The Hartree–Fock weight in the cyano radical, from energy moments

The cyano radical, CN, has a bond of 1.16 Å, with z pointing from C to N. Ĥ is the Coulomb Hamiltonian of 9 electrons (4 more are frozen) in 8 orbitals: 3σ² 4σ² 1π⁴ 5σ¹ of Hartree–Fock (ROHF) in cc-pVTZ, and the 3 virtual combinations closest to the STO-3G space. Its rounded integrals define a finite-basis problem, not the continuum one. Energies are in mEh, with totals counted from E(ROHF) = −92.219 Eh. The spin-averaged Fock levels are 3σ −1252 (58% on N), 4σ −625 (89% on N), 1π −515 (54% on N), 5σ −340 (93% on C), 2π 275 (54% on C) and 6σ 1069 (54% on C). Percentages are uncertified weights of orbitals on atoms and, below, of vectors in excitations i → a of the ROHF determinant (only the largest are listed).

ψ is the lowest of 616 ²A₁ states (in C₂v), with energy E₀. Bound w = |⟨Φ|ψ⟩|², for the ROHF determinant Φ, from its Lanczos coefficients a_k (diagonal) and b_k, which encode its energy moments, and a sharp floor under the second level. Bounds are rounded outwards. Widths are taken from the printed bounds; other table entries, intermediate steps and diagnostics use unrounded values.

As exceptions, (V/D)², the share of the variance and the share of the slack come from the printed numbers.

The second ²A₁ level (77% 4σ → 5σ), rounded down, is β = −1. A verified Cholesky factorization of Ĥ − β plus a rank-one term proves that only ψ lies below it (this step needs the whole matrix, and is not timed below). So w is Φ's whole weight below −1. These are the heaviest excitations in ψ, each with the norm V and mean energy D of its part of ĤΦ, and the first-order weight (V/D)² (all uncertified):
excitation | coupling V | energy D | (V/D)² | weight in ψ
1π² → 2π² | 318 | 1312 | 0.059 | 0.046
4σ 1π → 5σ 2π | 115 | 1078 | 0.011 | 0.017
4σ → 5σ | 0 | – | 0 | 0.016
1π → 2π | 45 | 303 | 0.022 | 0.014
3σ 1π → 2π 6σ | 236 | 2601 | 0.0082 | 0.0056

Their V² make up 68% of the variance, b₁² = 504.06². As the mean a₁ = 0 lies above β = −1, two moments allow w = 0. Next, a₂ = 2239.29, so the Ritz values are 1119.645 ∓ √(1119.645² + 504.06²) = −108.23 and 2347.52. As E₀ is below the first, averaging (Ĥ − 2347.52)² in Φ gives w ≤ (504.06² + 2347.52²)/2455.75² ≈ 0.956 (Gauss). For the other side, the pivots of the Lanczos matrix minus β start from d₁ = 1, with d₂ = 2239.29 + 1 − 504.06²/1 = −251836.2. Closing the chain with a* = β + b₂²/d₂ = −1 + 1098.58²/(−251836.2) = −5.8 makes β an eigenvalue, with the levels −532, −1 and 2766.5 (Gauss–Radau) and the lowest eigenvector (1, −1.0554, 2.2034). No spectrum with these moments has less weight below β (Chebyshev–Markov–Stieltjes), so w ≥ 1/(1 + 1.0554² + 2.2034²) ≈ 0.143.

Repeating this for 10 steps (2 ms to find a_k and b_k), the lowest levels also enclose E₀ (Lehmann, Ritz). The last column uses the uncertified w = 0.8812:
k | a_k | b_k | d_k | a* | E₀ ≥ | E₀ ≤ | w ≥ | w ≤ | width/(1 − w)
1 | 0 | 504 | 1 | 254076 | none | 0 | 0 | 1 | 8.4
2 | 2239 | 1099 | −251836 | −6 | −532.0 | −108.2 | 0.143 | 0.956 | 6.8
3 | 3027 | 1554 | 3033 | 795 | −227.6 | −128.0 | 0.449 | 0.933 | 4.1
4 | 3497 | 1898 | 2702 | 1333 | −171.4 | −134.4 | 0.659 | 0.920 | 2.2
5 | 4160 | 2171 | 2827 | 1666 | −153.7 | −137.1 | 0.769 | 0.912 | 1.2
6 | 3800 | 1860 | 2134 | 1620 | −147.4 | −139.0 | 0.820 | 0.904 | 0.71
7 | 3433 | 1692 | 1814 | 1578 | −144.8 | −140.3 | 0.844 | 0.897 | 0.45
8 | 3965 | 1814 | 2387 | 1378 | −143.2 | −140.9 | 0.862 | 0.893 | 0.26
9 | 3969 | 2176 | 2592 | 1825 | −142.4 | −141.1 | 0.872 | 0.890 | 0.15
10 | 4133 | 2220 | 2307 | 2135 | −142.01 | −141.32 | 0.877 | 0.889 | 0.10

At k = 3, 89% of the slack is in the lower bound, whose spectrum puts 0.50 at −1. The true second level has 0.016, and the heaviest excited levels have 0.016 at −0.4 (77% 4σ → 5σ), 0.022 at 221 (85% 1π → 2π) and 0.011 at 1091 (27% 1π² → 2π²), uncertified. Lowering β to −71 or −114 would leave w ≥ 0.133 or 0.003. Knowing E₀ = −141.79 would give Gordon's w ≤ 1/(1 + (141.79/504.06)²) ≈ 0.927, and then [0.708, 0.908] at k = 2, [0.822, 0.898] at k = 3 and [0.854, 0.893] at k = 4.

Varying C–N, with new orbitals each time:
C–N | b₁ | a₂ | b₂ | β | w ≥ (Cantelli) | w at k = 2 | w later | heaviest excitation
1.00 Å | 474 | 2603 | 1213 | 24 | 0.002 | [0.181, 0.970] | [0.9209, 0.9253] at k = 12 | 3.3% 1π² → 2π²
1.16 Å | 504 | 2239 | 1099 | −1 | none | [0.143, 0.956] | [0.8803, 0.8848] at k = 12 | 4.6% 1π² → 2π²
1.40 Å | 537 | 1857 | 1071 | −55 | none | [0.058, 0.933] | [0.8321, 0.8362] at k = 11 | 7.0% 1π² → 2π²
1.60 Å | 509 | 1603 | 1075 | −99 | none | [0.008, 0.923] | [0.7300, 0.7335] at k = 15 | 8.7% 1π² → 2π²
1.90 Å | 437 | 1244 | 980 | −165 | none | [0, 0.910] | [0.5368, 0.5400] at k = 17 | 9.7% 1π² → 2π²

So w falls at each step from 1.00 Å to 1.90 Å.